Cutting a 12-site piece of the triangular lattice into fragments: lower bounds in the Hubbard model

The sites, with one orbital each, lie on a triangular grid:

 1   2   3   4   5
   6   7   8   9
    10
  11  12

The 20 nearest-neighbour bonds are 1–2–3–4–5, 6–7–8–9, 10–11–12, 1–6, 2–6, 2–7, 3–7, 3–8, 4–8, 4–9, 5–9, 6–10, 7–10 and 10–12. The Hamiltonian is H = −Σ tᵢⱼhᵢⱼ + U Σ nᵢ↑nᵢ↓, where hᵢⱼ = Σσ (c†ᵢσ cⱼσ + h.c.) hops along a bond. The hopping tᵢⱼ is 1.5 on 3–8, and 1 on the other bonds, with U = 12.

We bound E₀, the lowest energy of this finite lattice model with 14 electrons, using interacting pieces of at most six sites.

Bounds are rounded outwards (lower ones down, upper ones up, after a tiny safety margin that can shift even round values). Gaps and percentages come from the printed numbers.

From above, the best determinant found, with Sᶻ = 4, gives 17.153 and a Lanczos vector of spin 1 over 627,264 determinants gives E₀ ≤ 16.108, with a hopping energy of −9.65. For a lower bound, put xᵢ = nᵢ − 1 and qᵢ = xᵢ²/2. Since Σxᵢ = 2, the on-site terms equal 12Σqᵢ + 12, and any multiple μ(Σxᵢ − 2) can be subtracted. If H is cut into pieces, E₀ is at least the sum of their lowest eigenvalues, each taken over all electron numbers N and spins S (Anderson's bound).

Start with the bonds. Each term is shared equally among those of the 20 pieces that contain it. Here μ = 5.4, which leaves a constant of 22.8. Like pieces share a row.

piece | how many | N, S | energy ≥
−h₁₂ + 6q₁ + 3q₂ − 2.7x₁ − 1.35x₂ | 5 | 2, 0 | −0.807
−h₂₃ + 3(q₂ + q₃) − 1.35(x₂ + x₃) | 5 | 2, 0 | −1.001
−h₂₇ + 3q₂ + 2.4q₇ − 1.35x₂ − 1.08x₇ | 5 | 2, 0 | −1.068
−1.5h₃₈ + 3(q₃ + q₈) − 1.35(x₃ + x₈) | 1 | 2, 0 | −1.855
−h₄₉ + 3q₄ + 4q₉ − 1.35x₄ − 1.8x₉ | 2 | 2, 0 | −0.916
−h₅₉ + 6q₅ + 4q₉ − 2.7x₅ − 1.8x₉ | 1 | 3, 1/2 | −0.752
−h₁₁,₁₂ + 6(q₁₁ + q₁₂) − 2.7(x₁₁ + x₁₂) | 1 | 3, 1/2 | −0.701

So E₀ ≥ 22.8 − 5×0.807 − 5×1.001 − 5×1.068 − 1.855 − 2×0.916 − 0.752 − 0.701 = 3.280. The pieces' ground states disagree: ⟨q₁₁⟩ is 0.074 in {10, 11} but 0.250 in {11, 12} (the symmetry-averaged trial state has 0.063). Moving a little of a term to the piece where it contributes the higher energy raises the sum.

The next table tunes the shares, then adds a free-electron piece that spans the whole graph (its minimum is −Σ|one-electron levels|), and then lets overlapping pieces trade terms Sᵢ·Sⱼ, xᵢxⱼ and longer hops that cancel in the sum. Each entry has its own tuned μ. A piece that lies inside a larger one is dropped.

pieces | how many | sites in each | equal | tuned | free piece | trades | gap/hopping energy | seconds
bonds | 20 | 2 | 3.37 | 3.83 | 9.73 | 9.73 | 66% | 1.5
stars (a site and its neighbours) | 7 | 5–6 | 14.24 | 14.99 | 14.99 | 15.10 | 10% | 8.2
connected triples | 35 | 3 | 9.41 | 13.67 | 13.67 | 13.71 | 25% | 15
triangles | 9 | 3 | 12.97 | 13.67 | 13.67 | 13.70 | 25% | 1.9
connected sets of four | 63 | 4 | 10.02 | 14.35 | 14.35 | 14.60 | 16% | 140
fused triangles (joined in pairs where they share a bond) | 8 | 3–4 | 13.75 | 14.33 | 14.33 | 14.54 | 16% | 3.1

For the stars, the three steps remove 40%, 0% and 6% of the equal shares' gap.

Here is a whole certificate on the stars, with the shares from the column “tuned” rounded. Here μ = 4.27, which leaves a constant of 20.54. A piece's slack is its mean in the trial state less its bound.

piece | copies | N, S | energy ≥ | slack
−0.6h₁₂ − 0.65h₁₆ − 0.26h₂₃ − 0.38h₂₆ − 0.19h₂₇ − 0.1(h₃₇ + h₆₇) + 7.4q₁ + 5.03q₂ + 1.07q₃ + 3.63q₆ + 0.42q₇ − 2.61x₁ − 1.76x₂ − 0.4x₃ − 1.24x₆ − 0.04x₇ | 1 | 5, 1/2 | −0.562 | 0.154
−0.4h₁₂ − 0.35h₁₆ − 0.24h₂₆ − 0.06(h₂₇ + h₇,₁₀) − 0.14h₆₇ − 0.11h₆,₁₀ + 4.6q₁ + 2.01q₂ + 3.05q₆ + 0.48q₇ + 0.29q₁₀ − 1.66x₁ − 0.67x₂ − 1.11x₆ − 0.13x₇ − 0.09x₁₀ | 1 | 5, 1/2 | −0.339 | 0.086
−0.04(h₂₃ + h₃₇ + h₇₈) − 0.02h₂₇ − 0.07(h₃₄ + h₃₈) − 0.03h₄₈ + 0.14q₂ + 0.72q₃ + 0.28q₄ + 0.19q₇ + 0.34q₈ − 0.02x₂ − 0.24x₃ − 0.1(x₄ + x₈) − 0.06x₇ | 1 | 6, 0 | −0.096 | 0.038
−0.7h₂₃ − 0.38h₂₆ − 0.73(h₂₇ + h₆₇) − 0.8h₃₇ − 0.65h₃₈ − 0.68h₆,₁₀ − 0.87h₇₈ − 0.72h₇,₁₀ + 4.82q₂ + 5.51q₃ + 4.74q₆ + 10.12q₇ + 4.33q₈ + 2.73q₁₀ − 1.82(x₂ + x₆) − 2.31x₃ − 3.8x₇ − 1.84x₈ − 1.12x₁₀ | 1 | 8, 1 | −2.148 | 0.460
−0.79h₃₄ − 0.63h₃₈ − (h₄₅ + h₅₉) − 0.85h₄₈ − 0.94h₄₉ − 0.9h₈₉ + 3.74q₃ + 10.92q₄ + 12q₅ + 5.88q₈ + 11.27q₉ − 0.92x₃ − 3.81x₄ − 4.27x₅ − 1.71x₈ − 3.92x₉ | 1 | 6, 0 | −1.445 | 0.237
−0.14h₃₄ − 0.06(h₃₇ + h₄₉) − 0.15h₃₈ − 0.12h₄₈ − 0.09h₇₈ − 0.1h₈₉ + 0.96q₃ + 0.8q₄ + 0.29q₇ + 1.45q₈ + 0.73q₉ − 0.4x₃ − 0.36x₄ − 0.17x₇ − 0.62x₈ − 0.35x₉ | 1 | 6, 0 | −0.313 | 0.070
−0.03h₆₇ − 0.21h₆,₁₀ − 0.22h₇,₁₀ − (h₁₀,₁₁ + h₁₀,₁₂ + h₁₁,₁₂) + 0.58q₆ + 0.5q₇ + 8.98q₁₀ + 12(q₁₁ + q₁₂) − 0.1x₆ − 0.07x₇ − 3.06x₁₀ − 4.27(x₁₁ + x₁₂) | 1 | 6, 0 | −0.660 | 0.087

So E₀ ≥ 20.54 − 0.562 − 0.339 − 0.096 − 2.148 − 1.445 − 0.313 − 0.660 = 14.977. The slacks add up to 1.132, which is this certificate's gap up to rounding, and 41% of that lies in the piece on {2, 3, 6, 7, 8, 10}. The best entry in the table of all the cuts gives 15.10 ≤ E₀ ≤ 16.108.